Two strictly correlated electrons in a double dot

In the continuous plane, the density ρ is a sum of normalized Gaussians ∝ exp(−a|r − R|²) with centres R on the z axis: weight 1 with a = 1 at z = 0 and weight 1 with a = 2 at z = 4. At distance d the two electrons repel with 1/d. V is the least mean repulsion of any plan, a joint distribution of their positions with density ρ.

Bounds on V are rounded outwards (lower ones down, upper ones up). Percentages come from the printed numbers.

Let s be the distance from the z axis. Each electron has ⟨z⟩ = 2, a variance of 4.375 in z, and ⟨s²⟩ = 0.3750. The mean d² is at most 4(4.375 + 0.3750), which would need a fixed centre of mass. As 1/d is falling and convex in d², V ≥ 0.2294, which misses by 4.3% of V (in percentages, the best upper bound below stands for V). Independent electrons would repel by 0.885 (uncertified).

Putting them on opposite sides of the axis keeps ρ and maximizes d² = (z − z′)² + (s + s′)², which leaves a transport problem in the half-plane of (z, s). On a mesh, a plan that pairs cells gives an upper bound. A bilinear Kantorovich potential with u(r) + u(r′) ≤ 1/d everywhere gives V ≥ ∫ρu. Both allow for the curvature of 1/d, at most 2/d³, inside the cells, and for the density beyond the mesh.
cells | V ≥ | V ≤ | gap/V | time
18×6 | 0.2307 | 0.2409 | 4.3% | 0.2 s
30×10 | 0.23784 | 0.24013 | 0.96% | 0.4 s
48×16 | 0.23912 | 0.23982 | 0.29% | 2 s
72×24 | 0.239426 | 0.239700 | 0.11% | 9 s
108×36 | 0.239527 | 0.239661 | 0.056% | 110 s

Moving the dots, with their shapes fixed (72×24 cells):
centres | V ≥ | V ≤
0, 1 | 0.5731 | 0.5752
0, 2 | 0.4190 | 0.4202
0, 6 | 0.1634 | 0.1636

The rest is uncertified, from the finest mesh. For an electron at a given z, the table has the density per unit length, the mean number to its left, its partner's mean position and distance, u on and off the axis, and half the Hartree potential on the axis, which an independent partner would give. Only the potentials' slopes are comparable.
z | per length | number to the left | partner's z | distance | u, s = 0 | u, s = 0.5 | ½v_H
−1 | 0.21 | 0.08 | 3.4 | 4.5 | 0.035 | 0.033 | 0.67
−0.5 | 0.44 | 0.24 | 3.7 | 4.3 | 0.060 | 0.058 | 0.90
0 | 0.56 | 0.50 | 4.0 | 4.2 | 0.088 | 0.085 | 1.01
0.5 | 0.44 | 0.76 | 4.3 | 4.0 | 0.118 | 0.114 | 0.93
1 | 0.21 | 0.92 | 4.6 | 3.9 | 0.149 | 0.145 | 0.74
1.5 | 0.06 | 0.98 | 4.8 | 3.7 | 0.183 | 0.177 | 0.59
2 | 0.01 | 1.00 | 5.0 | 3.6 | 0.219 | 0.210 | 0.53
2.5 | 0.01 | 1.00 | −1.4 | 4.7 | 0.233 | 0.227 | 0.57
3 | 0.11 | 1.02 | −1.2 | 4.5 | 0.212 | 0.206 | 0.76
3.5 | 0.48 | 1.16 | −0.6 | 4.4 | 0.188 | 0.183 | 1.14
4 | 0.80 | 1.50 | −0.02 | 4.2 | 0.161 | 0.157 | 1.38
4.5 | 0.48 | 1.84 | 0.6 | 4.0 | 0.132 | 0.128 | 1.10

The plan has a correlation coefficient of −0.84 along the axis and −0.88 across it. Its mean d² is 17.55, against the limit of 19.0, and d has mean 4.184 and spread 0.21. With 0.998 electrons below z = 2, both lie on one side of it with probability 0.003; the least possible is 0.002, and independence gives 0.50.